Classical spins with Kitaev and single-ion terms on the checkerboard lattice, with J₁, K₁, J₂ and A

The infinite checkerboard lattice consists of the integer points (x, y) with x + y odd, with metric R² = x² + y². Only symmetries that also keep the grid of points with x and y both even count. Each site has a classical unit vector S in three dimensions, and each pair of class 1 has the energy J₁ S·S′ + K₁ S_γS′_γ and each pair of class 2 has the energy J₂ S·S′. For the separation (x, y) from S to S′, n is the shortest integer vector along (x, y, 0), and γ is the axis on which n vanishes. Each site adds A S_z².

class | R² | example | pairs per site
1 | 2 | (1,0) to (0,1) | 2
2 | 4 | (−1,0) to (1,0) | 1

Bound the ground-state energy per site, E₀, for (J₁, K₁, J₂, A) = (3, −6, 3, 2), (1, 1, −1, 1), (−1, 3, 3, −2) and (−4, 5, −2, 2).

Lower bounds given as decimals are rounded down. Gaps come from the printed bounds.

The Luttinger–Tisza method relaxes |S| = 1 on every site to ⟨|S|²⟩ = 1 on average. The energy is then a quadratic form in Fourier modes, so E₀ ≥ min λ(k), where λ is the lowest eigenvalue of Λ = ½ Σ M e^(ik·r), summed over the separations r from one sublattice to another, with M the matrix of a bond S·MS′ (and twice the single-ion matrix at r = 0). Here k·r = ux + vy, and the sublattices are those of (0,1) and (1,0). The nonzero upper entries are
Λ(1x,1x) = Λ(1y,1y) = J₂ cos 2v
Λ(1x,2x) = Λ(1y,2y) = 2J₁ cos u cos v
Λ(1z,1z) = J₂ cos 2v + A
Λ(1z,2z) = 2J₁ cos u cos v + 2K₁ cos u cos v
Λ(2x,2x) = Λ(2y,2y) = J₂ cos 2u
Λ(2z,2z) = J₂ cos 2u + A

Symmetric points of the zone, with some exact eigenvalues, are:
k₁ = (0°, 0°): J₂ + A − 2J₁ − 2K₁, J₂ − 2J₁ (×2), 2J₁ + J₂ (×2), 2J₁ + 2K₁ + J₂ + A
k₂ = (90°, 0°): −J₂ (×2), A − J₂, J₂ (×2), J₂ + A
k₃ = (90°, 90°): −J₂ (×4), A − J₂ (×2)

For (3, −6, 3, 2), the largest singular value of M is 3 in class 1 and 3 in class 2, and the single-ion term is at least 0, so term by term E₀ ≥ −2·3 − 3 = −9.
In floating point, λ = −3, −3, −3 at the symmetric points. The least found is −3, at every k sampled. A grid of N steps along each reciprocal period misses at most B(2π/N)²/8, where B sums bounds on Λ's second derivatives in those phases. With B = 9, the grids N = 8, 64, 512 (refined only where needed, in interval arithmetic) each have the least λ = −3, and so prove E₀ ≥ −3.70, −3.011, −3.0002, in 10 s.
Collinear spins with periods (2,0), (0,2), pointing along [1,0,0] at (1,0); [−1,0,0] at (0,1), have energies per site, coupling by coupling, of (−6, 0, 3, 0) and E = −3. So −3.0002 ≤ E₀ ≤ −3. Relative to the size of the upper bound, the gaps were 200% (terms) and 0.0067% (Luttinger–Tisza, all from the grid and rounding).

For (1, 1, −1, 1), the largest singular value of M is 2 in class 1 and 1 in class 2, and the single-ion term is at least 0, so term by term E₀ ≥ −2·2 − 1 = −5.
Here λ = −4, −1, 1 at the symmetric points. The least found is −4, at k₁. With B = 4, the grids N = 8, 64, 8192 each have the least λ = −4, and so prove E₀ ≥ −4.31, −4.0049, −4.0001.
Collinear spins with periods (2,0), (0,2), pointing along [0,0,−1] at (1,0); [0,0,1] at (0,1), have energies (−2, −2, −1, 1) and E = −4. So −4.0001 ≤ E₀ ≤ −4. The gaps were 25% (terms) and 0.0025% (Luttinger–Tisza, all from the grid and rounding).

For (−1, 3, 3, −2), the largest singular value of M is 2 in class 1 and 3 in class 2, and the single-ion term is at least −2, so term by term E₀ ≥ −2·2 − 3 − 2 = −9.
Here λ = −3, −5, −5 at the symmetric points. The least found is −5, at k₂ and k₃. With B = 8, the grids N = 8, 64, 8192 each have the least λ = −5, and so prove E₀ ≥ −5.62, −5.0097, −5.0001, in 10 s.
Collinear spins with periods (2,2), (2,−2), pointing along [0,0,1] at (1,0), (0,1); [0,0,−1] at (3,0), (2,1), have energies (0, 0, −3, −2) and E = −5. So −5.0001 ≤ E₀ ≤ −5. The gaps were 80% (terms) and 0.0020% (Luttinger–Tisza, all from the grid and rounding).

For (−4, 5, −2, 2), the largest singular value of M is 4 in class 1 and 2 in class 2, and the single-ion term is at least 0, so term by term E₀ ≥ −2·4 − 2 = −10.
Here λ = −10, −2, 2 at the symmetric points. The least found is −10, at k₁.
Parallel spins along (0,1,0) have energies (−8, 0, −2, 0) and E = −10. So E₀ = −10.